Magnetization steps of spins 1 on a truncated tetrahedron

All 12 sites have spin s = 1. H = Σ J Sᵢ·Sⱼ over 18 bonds:
J = 1 on the path 1–2–…–12, 1–11, 1–12, 2–4, 3–9, 5–7, 6–12, 8–10
Bound the lowest energy E(S) of each total spin. With M the total Sᶻ, which M are provably the ground state's in H − hM?

Bounds on E(S) are rounded outwards (lower ones down, upper ones up). Gaps, steps and percentages come from the printed numbers.

The polarized state has E(12) = 18×1 = 18. A magnon Σ uᵢS⁻ᵢ lowers this by ε if εuᵢ = Σⱼ J sⱼ(uᵢ − uⱼ). Here Σⱼ J sⱼ is 3 on every site, which leads to ε(ε − 1)³(ε − 3)²(ε − 4)³(ε − 5)³ = 0. The largest ε is 5 (3-fold). With each spin split into 2s spins 1/2, magnons are bosons whose hard cores and SᶻSᶻ repulsion (J > 0) only raise the energy, so E(12 − k) ≥ 18 − 5k, and ε is the saturation field. A mode with this ε has u = 1 on {1,3,10} and −1 on {2,9,11}, and 0 elsewhere.

For S = 2, split H − 2M into solvable pieces, whose minima add up to a lower bound. S(A) sums the spins on the sites A, and a ⊗ b → c gives the sizes of two spins and of their sum. M′ is a piece's own M:
  S₁·S₂ − M′ is least at 1 ⊗ 1 → 0: −2 − 1×0 = −2; likewise S₃·S₉, S₄·S₅, S₆·S₁₂, S₇·S₈ and S₁₀·S₁₁
  0.5 S(1,11,12)² − M′ is least at spin 0: 0.5×0 − 1×0 = 0; likewise S(2,3,4)², S(5,6,7)² and S(8,9,10)²
The pieces' fields total 2×1 = 2 on every site. Subtract the squares' s(s+1) terms, 12. The sum is −6×2 − 12 = −24, so at M = S, E(S) ≥ −24 + 2S.

A moment bound minimizes ⟨H⟩ requiring only ⟨O†O⟩ ≥ 0 for spin polynomials O of a given degree (at degree 3, scalars and vectors on connected sites), and that S² acts as S(S+1) in the moments used. From degree 2 it also uses two facts about a sector's lowest state: ⟨[H, Sᵢ·Sⱼ×Sₖ]⟩ = 0, and ⟨[O, [H, O]]⟩ ≥ 0 for O = Σ c Sᵢ·Sⱼ. At S = 2 the sizes are 5 (<0.1 s), 117 (0.2 s) and 405 (0.6 s) moments. Certified bounds on E(S), with the pieces retuned for each S:
S | multiplets | magnons ≥ | pieces ≥ | degree 1 ≥ | degree 2 ≥ | degree 3 ≥ | trial ≤
11 | 11 | 13.000 | 13.000 | 3.499 | 12.562 | 12.946 | 13.000
10 | 66 | 8.000 | 8.000 | −1.084 | 7.563 | 8.009 | 8.171
9 | 274 | 3.000 | 3.000 | −5.251 | 2.998 | 3.433 | 3.809
8 | 869 | −2.000 | −2.000 | −9.001 | −1.130 | −0.715 | −0.212
7 | 2211 | −7.000 | −6.000 | −12.334 | −4.820 | −4.435 | −3.838
6 | 4642 | −12.000 | −10.000 | −15.251 | −8.067 | −7.724 | −7.119
5 | 8162 | −17.000 | −13.000 | −17.751 | −10.866 | −10.571 | −9.743
4 | 12,078 | −22.000 | −16.000 | −19.834 | −13.208 | −12.958 | −12.124
3 | 14,938 | −27.000 | −18.000 | −21.501 | −15.089 | −14.862 | −14.080
2 | 15,026 | −32.000 | −20.000 | −22.751 | −16.498 | −16.254 | −15.693
1 | 11,298 | −37.000 | −22.000 | −23.584 | −17.417 | −17.107 | −16.564
0 | 4213 | −42.000 | −24.000 | −24.001 | −17.839 | −17.444 | −17.195

Relative to the spectrum's width, about 18 + 17.195 = 35.195, the worst gaps to the trial energies are 70% for magnons (at S = 0), 19% for pieces (at S = 0), 27% for degree 1 (at S = 11), 3.2% for degree 2 (at S = 5) and 2.4% for degree 3 (at S = 4).

M = S is lowest wherever its trial energy − hS is below the lower bound − hS′ of every other spin S′. That proves these steps below saturation:
  M = 0 between h = 0 and −17.107 + 17.195 = 0.088
  M = 10 between h = 8.171 − 3.433 = 4.738 and 13 − 8.171 = 4.829
  M = 11 between h = 13 − 8.009 = 4.991 and 18 − 13 = 5
The widest of these, at 5/6 of the full M, spans 1.8% of the saturation field. The table leaves M = 1, 2, 3, 4, 5, 6, 7, 8 and 9 undecided.